Vibrational levels v = 0 to 5 of ²⁷Al¹²⁷I

The ¹Σ⁺ state of ²⁷Al¹²⁷I, not rotating, is modelled in cm⁻¹ on the whole line by

H = −1.091 d²/dx² + V, V = 23100y² − 400y³ + 1800y⁴ + 1700y⁵ + 2800y⁶, y = 1 − e⁻ˣ < 1.

Here x = 1.2(r − 2.556) for a bond length r in Å, and the reduced mass 22.251 u gives the kinetic coefficient K = 1.091. V was fitted to CCSD(T)/def2-TZVPP energies from 2.32 to 2.96 Å (rms error 0.2 cm⁻¹ about its unrounded minimum) and made to keep a single well outside that range; the rounded numbers define H.

Enclose the eigenvalues E₀ < … < E₅. Could a single Morse curve have these 6 levels? All claims are about this model, not about experiment.

Bounds, including derived ones and any figure marked "at least", are rounded outwards (lower ones down, upper ones up). Unless stated otherwise, widths and differences come from the printed numbers.

A lower bound on E₅ from a trial function needs one on E₆ first. The Morse curve M = 23300(y − 0.0003)² − 6 lies under V, since V − M ≈ 5.998 + 13.98y − 200y² − 400y³ + 1800y⁴ + 1700y⁵ + 2800y⁶ is never negative for y ≤ 1 (Sturm's theorem). Its levels, 318.7792(v + ½) − 1.091(v + ½)² − 6, are lower bounds by the min–max principle: E₀ ≥ 153.1, E₁ ≥ 469.7, E₂ ≥ 784.1, E₃ ≥ 1096.3, E₄ ≥ 1406.4, E₅ ≥ 1714.2 and E₆ ≥ 2019.9.

As trial functions take φ_v = exp(−(145.4 − v)x − 145.94e⁻ˣ) L_v^(290.8 − 2v)(291.88e⁻ˣ), with L a Laguerre polynomial. They are the eigenfunctions of a Morse curve close to 23237(y − 0.000274)², and their mean energies ε and variances σ² are rational. Kato's inequalities, ε − σ²/(β − ε) ≤ E_v ≤ ε + σ²/(ε − α) for E_(v−1) ≤ α < ε < β ≤ E_(v+1), pass each level's best bound so far to its neighbour. Going down, the first step is 1716.84126 − 3.9743/(2019.9 − 1716.84126) for E₅. Going up from E₀ ≤ 158.5401, the first step is 474.07048 + 0.9058/315.53038 for E₁.

v | ε | σ² | lower | upper
0 | 158.54008 | 0.5182 | 158.5384 | 158.5401
1 | 474.07048 | 0.9058 | 474.0675 | 474.0734
2 | 787.64653 | 1.129 | 787.6429 | 787.6502
3 | 1099.28773 | 1.417 | 1099.2831 | 1099.2923
4 | 1409.01310 | 2.142 | 1409.0061 | 1409.0201
5 | 1716.84126 | 3.9743 | 1716.8281 | 1716.8542

Lehmann's method uses all functions at once: if (H − λ)(H − 2019.9) is negative on a j-dimensional space, at least j levels lie between λ and 2019.9, and as at most 6 lie below that, E_(6−j) > λ. Take exp(−(140.4 + k)x − 145.94e⁻ˣ) for k = 0, …, N − 1, which span φ₀ to φ₅ at N = 6. With Ritz values from above, the widths, in parts per million of the fundamental (315.5 cm⁻¹), are as follows. The first row is the table above, and the others are taken before rounding. Only the first row's time includes optimizing the exponents.

functions | E₀ | E₁ | E₂ | E₃ | E₄ | E₅ | time
one each | 5.4 | 19 | 23 | 29 | 44 | 83 | 700 ms
N = 6 | <0.001 | 0.039 | 0.85 | 2.7 | 8.1 | 38 | 7 ms
N = 10 | <0.001 | <0.001 | <0.001 | <0.001 | 0.0039 | 1.7 | 10 ms
N = 14 | <0.001 | <0.001 | <0.001 | <0.001 | <0.001 | <0.001 | 20 ms

To these digits no ε falls below its level, though only that of φ₀ is an upper bound in general. The best of these enclosures for ²⁷Al¹²⁷I, rounded outwards, are:

v | E_v | E_v − 2E_(v−1) + E_(v−2)
0 | [158.53893, 158.53894] | –
1 | [474.06998, 474.06999] | –
2 | [787.64641, 787.64642] | [−1.95464, −1.95460]
3 | [1099.28757, 1099.28758] | [−1.93529, −1.93525]
4 | [1409.01214, 1409.01215] | [−1.91661, −1.91657]
5 | [1716.83811, 1716.83812] | [−1.89862, −1.89858]

A Morse spectrum has equal second differences, so these levels are not one. Extrapolating it from the lowest three gives 10E₂ − 15E₁ + 6E₀ for v = 5. That lies in [1716.64783, 1716.64814], and is too low by at least 0.18 cm⁻¹.

Gaps and ratios use the printed bounds unless stated. Intermediate decimals and uncertified values are each rounded from full precision.